Closed-form bounds for a benzenoid C₂₈H₁₄ hydrocarbon of eight rings in the Hubbard model

The molecule is C₂₈H₁₄, with the SMILES c1cc2ccc3cc4cc5cccc6ccc7cc8cc(c1)c2c3c8c4c7c65. Its 28 carbons, numbered in that order, have one π orbital each, and the 35 bonds are 1–2–…–22, 23–24–25–26–27–28, 1–22, 3–23, 6–24, 8–26, 10–28, 14–28, 17–27, 19–25 and 21–23. The Hamiltonian is H = −t Σ hᵢⱼ + U Σ nᵢ↑nᵢ↓, where hᵢⱼ = Σσ (c†ᵢσ cⱼσ + h.c.) hops along a bond. Here t = 1 and U = 12, so energies are in units of t.

We bracket E₀, the lowest energy of this finite lattice model with 28 π electrons, from the bond graph and its spectrum. Working figures are rounded, while bounds come from interval arithmetic.

Bounds are rounded outwards (lower ones down, upper ones up), and working figures to the nearest. Gaps and percentages come from the printed bounds.

The graph is bipartite, with the 14 atoms 1, 3, 5, 7, 9, 11, 13, 15, 17, 19, 21, 24, 26 and 28 on one sublattice and 14 on the other, so by Lieb's theorem the ground state has spin 0. Its adjacency matrix A has no zero eigenvalues, and the eigenvalues are ±x, where y = x² solves y¹⁴ − 35y¹³ + 539y¹² − … + 225 = 0. So x = 2.6725, 2.4214, 2.0552, 2.0278, 1.7449, 1.6225, 1.3573, 1.2762, 1.1783, 1 (twice), 0.8725, 0.5685 and 0.1941. Dropping the repulsion gives E₀ ≥ −2Σx ≥ −39.983.

At half filling the repulsion equals 6Σ(nᵢ − 1)². Give each atom all of its repulsion and half of each hop. Its d neighbours act as one orbital with hopping √d/2, so that star's lowest energy is 3 − √(9 + d). With 14 of degree 2 and 14 of degree 3, E₀ ≥ −14×0.3167 − 14×0.4642 = −10.9326.

Langer and Mattis's bound splits H − 84 by spin, into two copies of Tσ + 3Σsᵢ(nᵢσ − ½), where Tσ is one spin's hopping and sᵢ = 2nᵢ,−σ − 1 = ±1 is conserved. With s the diagonal matrix of those signs, each is at least −½tr√(A² + 9 − 3(As + sA)). Changing sign on one sublattice reverses only the last term, so by concavity it can be dropped:
E₀ ≥ 84 − tr√(A² + 9) ≈ 84 − 2(4.0177 + 3.8553 + 3.6365 + 3.6210 + 3.4705 + 3.4106 + 3.2928 + 3.2602 + 3.2231 + 2×3.1623 + 3.1243 + 3.0534 + 3.0063) = −10.5926, and the certified bound is E₀ ≥ −10.593.

Counting closed walks avoids the eigenvalues. From tr A² = 70, Jensen's inequality gives E₀ ≥ 84 − 28√(5/2 + 9) ≥ −10.953. The graph has 35 bonds, 56 two-bond paths, 90 three-bond paths, 14 three-armed stars and eight 6-cycles, so tr A⁴ = 2×35 + 4×56 = 294 and tr A⁶ = 2×35 + 12×56 + 6×90 + 12×14 + 12×8 = 1546. The Gauss rule with these moments of y = x² has nodes at the roots of 119y² − 811y + 778, 1.155 and 5.660, with weights 19.641 and 8.359. It can only overestimate √(y + 9), whose fourth derivative is negative, so E₀ ≥ −10.596, which recovers 99% of the 0.360 that Jensen lost.

For upper bounds, let the two spins fill the negative levels of −A with opposite staggered potentials ±Δ. At Δ = 5.8, with ω = √(x² + Δ²), each eigenvalue ±x contributes −x²/ω to the hopping energy and Δ/ω to the total staggered moment.

x | eigenvalues | ω | x²/ω | Δ/ω
2.6725 | 2 | 6.3861 | 1.1184 | 0.9082
2.4214 | 2 | 6.2852 | 0.9329 | 0.9228
2.0552 | 2 | 6.1534 | 0.6864 | 0.9426
2.0278 | 2 | 6.1443 | 0.6692 | 0.9440
1.7449 | 2 | 6.0568 | 0.5027 | 0.9576
1.6225 | 2 | 6.0227 | 0.4371 | 0.9630
1.3573 | 2 | 5.9567 | 0.3093 | 0.9737
1.2762 | 2 | 5.9387 | 0.2742 | 0.9766
1.1783 | 2 | 5.9185 | 0.2346 | 0.9800
1.0000 | 4 | 5.8856 | 0.1699 | 0.9855
0.8725 | 2 | 5.8653 | 0.1298 | 0.9889
0.5685 | 2 | 5.8278 | 0.0555 | 0.9952
0.1941 | 2 | 5.8032 | 0.0065 | 0.9994

The hopping energy is −11.3928, and the moment per atom is m = 0.96593. Each atom's double occupancy is (1 − mᵢ²)/4, and uneven moments only lower the total, so this spin-density wave's repulsion is at most 84(1 − m²) ≈ 5.6263, and E₀ ≤ −5.766. A self-consistent unrestricted determinant reaches −5.769.

A product of singlets puts the six-electron ground state on the hexagons {1, 2, 3, 21, 22, 23}, {6, 7, 8, 24, 25, 26} and {10, 11, 12, 13, 14, 28} (at most −1.3998 each) and the two-electron one on 4–5, 15–16, 17–27 and 19–20 (6 − √40 = −0.3246 each), and leaves one electron on each of atoms 9 and 18. The other 13 bonds average to zero, so E₀ ≤ −5.497.

With the unrestricted determinant, −10.593 ≤ E₀ ≤ −5.769, a gap of 84% of that state's binding energy from separate atoms. Redoing the closed-form constructions at other U, with Δ retuned (to 0, the free determinant, for U ≤ 1), gives:

U | E₀ ≥ | ≤ spin-density wave | ≤ product of singlets | gap to the best of these
0.5 | −36.716 | −36.482 | −28.887 | 0.64%
1 | −33.857 | −32.982 | −26.049 | 2.7%
2 | −29.081 | −25.996 | −21.172 | 12%
4 | −22.229 | −15.953 | −14.319 | 39%
8 | −14.556 | −8.529 | −8.032 | 71%
16 | −8.254 | −4.346 | −4.165 | 90%